Moment hierarchy for the spin-5/2 Heisenberg model on the square-kagome lattice, J = (1, 1)

Spins 5/2 sit on the infinite square-kagome lattice (corner-sharing triangles around squares and octagons). Its 2D cell has six sites (A1, A2, B1 to B4), and B2(0,1) is B2 shifted by (0,1) cells. Each cell's twelve bonds form two symmetry classes:
class 1, J₁ = 1: A1–B1, A1–B2(0,1), A1–B3, A1–B4(0,1), A2–B1(−1,0), A2–B2(−1,0), A2–B3, A2–B4 (making a connected net)
class 2, J₂ = 1: B1–B2, B1–B3, B2–B4, B3–B4 (making squares)
H = Σ J Sᵢ·Sⱼ counts each bond once, with ħ = 1. Bound the ground-state energy per site, e.

Bounds and proved ranges are rounded outwards (lower ends down, upper ends up), and a tiny safety margin can shift even round values. Gaps and percentages come from the printed numbers.

Let c₁, c₂ be the means of ⟨S·S⟩ over each class. Then e = (4/3)c₁ + (2/3)c₂. Adding angular momenta shows 2c₁ + c₂ ≥ −51/4 on a triangle (A1, B1, B3). Multiplying by 2/3 gives e ≥ −8.5000.

Any state bounds e from above. These repeat a unit along the given cell vectors, perhaps with commuting or disjoint gates on top, so that interval arithmetic can evaluate them on the infinite lattice.
optimized unit | repeated by | e ≤
six unentangled spins | (1,0) (0,1) | −6.25 + 10⁻⁶
six spins with 12 commuting gates exp(−iθSᶻSᶻ), one a bond, in local axes | (1,0) (0,1) | −6.8945
one 6-site cluster | (1,0) (0,1) | −6.9277
two 6-site clusters joined by four 2-site gates | (1,1) (1,−1) | −7.0609

The matrix ⟨P†Q⟩ over any list of operators is positive semidefinite in every state. A ground state averaged over symmetries keeps its energy, so entries can be equated under translations and 8 point operations, and many vanish or coincide by spin symmetries and time reversal. Optimizing over the remaining entries, or moments, is a semidefinite program, whose dual certificate is verified in interval arithmetic. Lists are centred on A1 and B1, with 1 included, and reach is the sum of an operator's sites' distances from the centre, in bonds. For example, with A1, B1, B3 as sites 0 to 2, the matrix's real part, summed over components, includes
P \ Q | S₀ | S₁ | S₂ | iS₀×S₁ | iS₀×S₂
S₀ | 35/4 | c₁ | c₁ | −c₁ | −c₁
S₁ | c₁ | 35/4 | c₂ | c₁ | 0
S₂ | c₁ | c₂ | 35/4 | 0 | c₁
iS₀×S₁ | −c₁ | c₁ | 0 | 1225/16 − c₁ − ⟨(S₀·S₁)²⟩ | (35/4)c₂ − Re⟨(S₀·S₁)(S₀·S₂)⟩
iS₀×S₂ | −c₁ | 0 | c₁ | (35/4)c₂ − Re⟨(S₀·S₁)(S₀·S₂)⟩ | 1225/16 − c₁ − ⟨(S₀·S₂)²⟩

rung | operators added (how many at each centre) | moments | e ≥ | relative gap to −7.0609 | uncertified c₁, c₂ | seconds
1 | Sᵢ to reach 1 (5+5) | 7 | −8.7501 | 24% | −4.38, −4.38 | <0.1
2 | Sᵢ to reach 4 (41+41) | 72 | −8.7501 | 24% | −4.38, −4.37 | <0.1
3 | Sᵢ·Sⱼ on bonds to reach 6 (36+38) | 189 | −8.7501 | 24% | −4.38, −4.37 | <0.1
4 | Sᵢ×Sⱼ on bonds to reach 6 (36+38) | 404 | −7.7653 | 10% | −3.84, −3.97 | 0.2
5 | rank-2 SᵢSⱼ on bonds to reach 6 (36+38) | 404 | −7.7653 | 10% | −3.84, −3.97 | 0.3
6 | products of spins two steps apart to reach 3 (60+63) | 1032 | −7.7406 | 9.6% | −3.81, −4.00 | 0.8
7 | three-spin products to reach 2 (24+24) | 1328 | −7.5423 | 6.8% | −3.72, −3.88 | 1
8 | products of spins two steps apart to reach 5 (144+138); three-spin products to reach 7 (240+216) | 6943 | −7.4906 | 6.1% | −3.68, −3.88 | 96
Rank 2 is the symmetric traceless part of the tensor product, and pairs two steps apart get all three products. Three-spin products live on connected triples, as Sᵢ(Sⱼ·Sₖ) and Sᵢ·(Sⱼ×Sₖ). The levels of a triangle require 2c₁ + c₂ ≥ −12.75, but rungs 1, 2 and 3 have −13.14, −13.13 and −13.13. Rung 4 has −11.65.

Starting from rung 7's −7.5423, each group of operators is either dropped or extended by one shell, and the extensions' gains were used to choose rung 8:
operators | e ≥ if dropped | next reach (how many) | moments | e ≥ if extended
Sᵢ | −7.6491 | 5 (61+59) | 1567 | −7.5423
Sᵢ·Sⱼ on bonds | −7.6006 | 7 (56+58) | 1461 | −7.5422
Sᵢ×Sⱼ on bonds | −7.6906 | 7 (56+58) | 1594 | −7.5407
rank-2 SᵢSⱼ on bonds | −7.5423 | 7 (56+58) | 1727 | −7.5423
products of spins two steps apart | −7.5518 | 4 (108+102) | 1782 | −7.5355
three-spin products | −7.7406 | 3 (56+56) | 1673 | −7.5037
Dropping three-spin products costs most, 0.1983 or 41% of that rung's gap. Of the extensions that were run, that of three-spin products gains most, 0.0386 or 8.0% of that rung's gap.

Rung 8 raises the −8.5000 worked out above to −7.4906, with a separate certificate that isn't printed. So −7.4906 ≤ e ≤ −7.0609, which is 0.8109 to 1.2406 below the unentangled state's −6.25. Minimizing and maximizing a mean under rung 7 and e ≤ −7.0609 bounds it too.
symmetry-averaged mean | rung 8, uncertified | best trial state | proved range
c₁ | −3.680 | −3.322 | −5.041 to −2.222
c₂ | −3.876 | −3.948 | −6.146 to −0.510 (valid, but the solve stopped short)
S·S on A1–B2 (2 steps) | 1.167 | not run | −3.873 to 4.119
S·S on A1–A2 (2 steps) | 1.859 | not run | −1.704 to 6.220
S·S on A1–B1(−1,0) (3 steps) | −0.925 | not run | −6.153 to 5.331
S·S on A1–A1(0,1) (3 steps) | −2.275 | not run | ≥ −7.717
S·S on A1–A1(1,0) (4 steps) | 0.613 | not run | not run

At other values of J₂, rung 7 and a state with commuting gates, its repeating unit and angles chosen afresh for each row, give these bounds, beside the rung's uncertified means:
J₂ | e ≥ | e ≤ | relative gap | c₁ | c₂ | S·S on A1–B2
0.25 | −8.0348 | −7.8907 | 1.8% | −6.77 | 5.98 | −5.48
0.5 | −7.0735 | −6.8768 | 2.9% | −6.29 | 3.93 | −3.67
0.75 | −7.0313 | −6.5068 | 8.1% | −4.52 | −2.00 | 0.96
1.25 | −8.2807 | −7.5817 | 9.2% | −3.14 | −4.91 | 1.40
1.5 | −9.1597 | −8.4206 | 8.8% | −2.67 | −5.60 | 1.29
2 | −11.1779 | −10.3312 | 8.2% | −1.96 | −6.42 | 1.07